A Schur complement for the spin-1/2 XXZ model on a graph of seven sites and ten bonds

The bonds ⟨ij⟩ are 1–2, 2–3, 2–4, 3–4, 3–5, 3–6, 3–7, 4–5, 4–6, 4–7. H = Σ J [Δ SᵢᶻSⱼᶻ − SᵢˣSⱼˣ − SᵢʸSⱼʸ], in the sector whose total Sᶻ is N below its maximum. Enclose the lowest eigenvalue E₀ for
  (a) N = 2; J = 4; Δ = 1
  (b) N = 2; J = 4; Δ = 2
  (c) N = 2; J = 8 on 3–4, 16 on 2–3, 2–4 and 4 elsewhere; Δ = −2

Bounds, including intermediate ones, are rounded outwards (lower ones down, upper ones up). Percentages come from the rounded numbers as printed.

(a) No off-diagonal element is positive, so by Perron–Frobenius some ground state is nonnegative and has every symmetry. Up to the site permutations (5 6 7), (3 4) and (5 6), the amplitudes (with their weights) are ψ₁ on ↓↓↑↑↑↑↑ (1), ψ₂ on ↓↑↓↑↑↑↑ (2), ψ₃ on ↓↑↑↑↓↑↑ (3), ψ₄ on ↑↓↓↑↑↑↑ (2), ψ₅ on ↑↓↑↑↓↑↑ (3), ψ₆ on ↑↑↓↓↑↑↑ (1), ψ₇ on ↑↑↓↑↓↑↑ (6), ψ₈ on ↑↑↑↑↓↓↑ (3). The weight w counts the configurations that share an amplitude. H is symmetric for the squared norm Σ wψ², and ⟨H⟩ = Σ wψ(Hψ)/Σ wψ². On the amplitudes, H acts as
  (Hψ)₁ = 6ψ₁ − 4ψ₂
  (Hψ)₂ = −2ψ₁ − 4ψ₂ − 6ψ₃ − 2ψ₄
  (Hψ)₃ = −4ψ₂ + 4ψ₃ − 2ψ₅
  (Hψ)₄ = −2ψ₂ − 4ψ₄ − 6ψ₅ − 2ψ₆
  (Hψ)₅ = −2ψ₃ − 4ψ₄ − 4ψ₇
  (Hψ)₆ = −4ψ₄ − 6ψ₆ − 12ψ₇
  (Hψ)₇ = −2ψ₅ − 2ψ₆ − 2ψ₇ − 4ψ₈
  (Hψ)₈ = −8ψ₇ + 2ψ₈

Single out ψ₆, which has the lowest diagonal entry. Call its index a, and write Hₐₖ for the coefficient of ψₖ in (Hψ)ₐ. The block Q of the other amplitudes has no positive off-diagonal element. So for any positive vector u, it exceeds the diagonal matrix of the ratios dₖ = (Qu)ₖ/uₖ by a sum of squares. Eliminating those amplitudes then proves H ≥ E, if E is below every dₖ and Σₖ HₐₖHₖₐ/(dₖ − E) ≤ Hₐₐ − E. With u = (1, 3, 2, 5, 3, 3, 2) the ratios are −6, −12, −5, −44/5, −12, −20/3, −10, and E = −12.41 passes:
  8/(−44/5 + 12.41) + 24/(−20/3 + 12.41) ≤ 6.3949 ≤ −6 + 12.41 = 6.41.

With u = (2, 9, 4, 19, 11, 12, 7) the ratios are −12, −34/3, −21/2, −160/19, −12, −37/6, −82/7, and E = −12.16 passes:
  8/(−160/19 + 12.16) + 24/(−37/6 + 12.16) ≤ 6.1441 ≤ −6 + 12.16 = 6.16.

For an upper bound, ψ = (1, 4, 2, 10, 6, 20, 7, 4) has Hψ = (−10, −50, −20, −124, −72, −244, −82, −48) and ⟨H⟩ = (−10 − 400 − 120 − 2480 − 1296 − 4880 − 3444 − 576)/(1 + 32 + 12 + 200 + 108 + 400 + 294 + 48) = −4402/365 ≤ −12.0602. Second-order perturbation theory, Hₐₐ − Σₖ HₐₖHₖₐ/(Hₖₖ − Hₐₐ), gives −6 − 4 − 6 = −16, provably too low.

Hence −12.16 ≤ E₀ ≤ −12.0602, a gap of 1.6% of the trial energy's depth below the best unsymmetrized configuration (at −6). Numerically (uncertified) E₀ ≈ −12.0708, so the lower bound has 89% of the slack.

(b) Now
  (Hψ)₁ = 12ψ₁ − 4ψ₂
  (Hψ)₂ = −2ψ₁ − 6ψ₂ − 6ψ₃ − 2ψ₄
  (Hψ)₃ = −4ψ₂ + 8ψ₃ − 2ψ₅
  (Hψ)₄ = −2ψ₂ − 6ψ₄ − 6ψ₅ − 2ψ₆
  (Hψ)₅ = −2ψ₃ − 4ψ₄ − 4ψ₇
  (Hψ)₆ = −4ψ₄ − 12ψ₆ − 12ψ₇
  (Hψ)₇ = −2ψ₅ − 2ψ₆ − 2ψ₇ − 4ψ₈
  (Hψ)₈ = −8ψ₇ + 4ψ₈

Single out ψ₆. With u = (1, 2, 1, 4, 2, 2, 1) the ratios are 4, −14, −4, −10, −13, −6, −12, and E = −15.82 passes:
  8/(−10 + 15.82) + 24/(−6 + 15.82) ≤ 3.8186 ≤ −12 + 15.82 = 3.82.

With u = (1, 5, 2, 13, 6, 8, 4) the ratios are −8, −14, −8, −124/13, −44/3, −11/2, −12, and E = −15.67 passes:
  8/(−124/13 + 15.67) + 24/(−11/2 + 15.67) ≤ 3.6647 ≤ −12 + 15.67 = 3.67.

For an upper bound, ψ = (0, 2, 1, 8, 3, 26, 5, 2) has Hψ = (−8, −34, −6, −122, −54, −404, −76, −32) and ⟨H⟩ = (−136 − 18 − 1952 − 486 − 10504 − 2280 − 192)/(8 + 3 + 128 + 27 + 676 + 150 + 12) = −3892/251 ≤ −15.5059. Second-order perturbation theory gives −12 − 4/3 − 12/5 ≈ −15.733, provably too low.

Hence −15.67 ≤ E₀ ≤ −15.5059, a gap of 4.7% of the trial energy's depth below the best unsymmetrized configuration (at −12). Numerically E₀ ≈ −15.5291, so the lower bound has 86% of the slack.

(c) Now
  (Hψ)₁ = −2ψ₁ − 16ψ₂
  (Hψ)₂ = −8ψ₁ + 2ψ₂ − 6ψ₃ − 2ψ₄
  (Hψ)₃ = −4ψ₂ − 22ψ₃ − 2ψ₅
  (Hψ)₄ = −2ψ₂ + 2ψ₄ − 6ψ₅ − 8ψ₆
  (Hψ)₅ = −2ψ₃ − 4ψ₄ + 10ψ₅ − 16ψ₇
  (Hψ)₆ = −16ψ₄ + 22ψ₆ − 12ψ₇
  (Hψ)₇ = −8ψ₅ − 2ψ₆ − 2ψ₇ − 4ψ₈
  (Hψ)₈ = −8ψ₇ − 18ψ₈

Single out ψ₃. With u = (3, 4, 2, 2, 2, 2, 3) the ratios are −70/3, −5, −16, −10, −6, −18, −70/3, and E = −23.59 passes:
  24/(−5 + 23.59) + 4/(−10 + 23.59) ≤ 1.5854 ≤ −22 + 23.59 = 1.59.

With u = (9, 12, 3, 4, 2, 3, 5) the ratios are −70/3, −9/2, −58/3, −5, −20, −62/3, −114/5, and E = −23.49 passes:
  24/(−9/2 + 23.49) + 4/(−5 + 23.49) ≤ 1.4802 ≤ −22 + 23.49 = 1.49.

For an upper bound, ψ = (5, 7, 22, 1, 2, 1, 1, 2) has Hψ = (−122, −160, −516, −32, −44, −6, −28, −44) and ⟨H⟩ = (−610 − 2240 − 34056 − 64 − 264 − 6 − 168 − 264)/(25 + 98 + 1452 + 2 + 12 + 1 + 6 + 12) = −4709/201 ≤ −23.4278. Second-order perturbation theory gives −22 − 1 − 1/8 = −23.125, provably too high.

Hence −23.49 ≤ E₀ ≤ −23.4278, a gap of 4.4% of the trial energy's depth below the best unsymmetrized configuration (at −22). Numerically E₀ ≈ −23.4382, so the lower bound has 83% of the slack.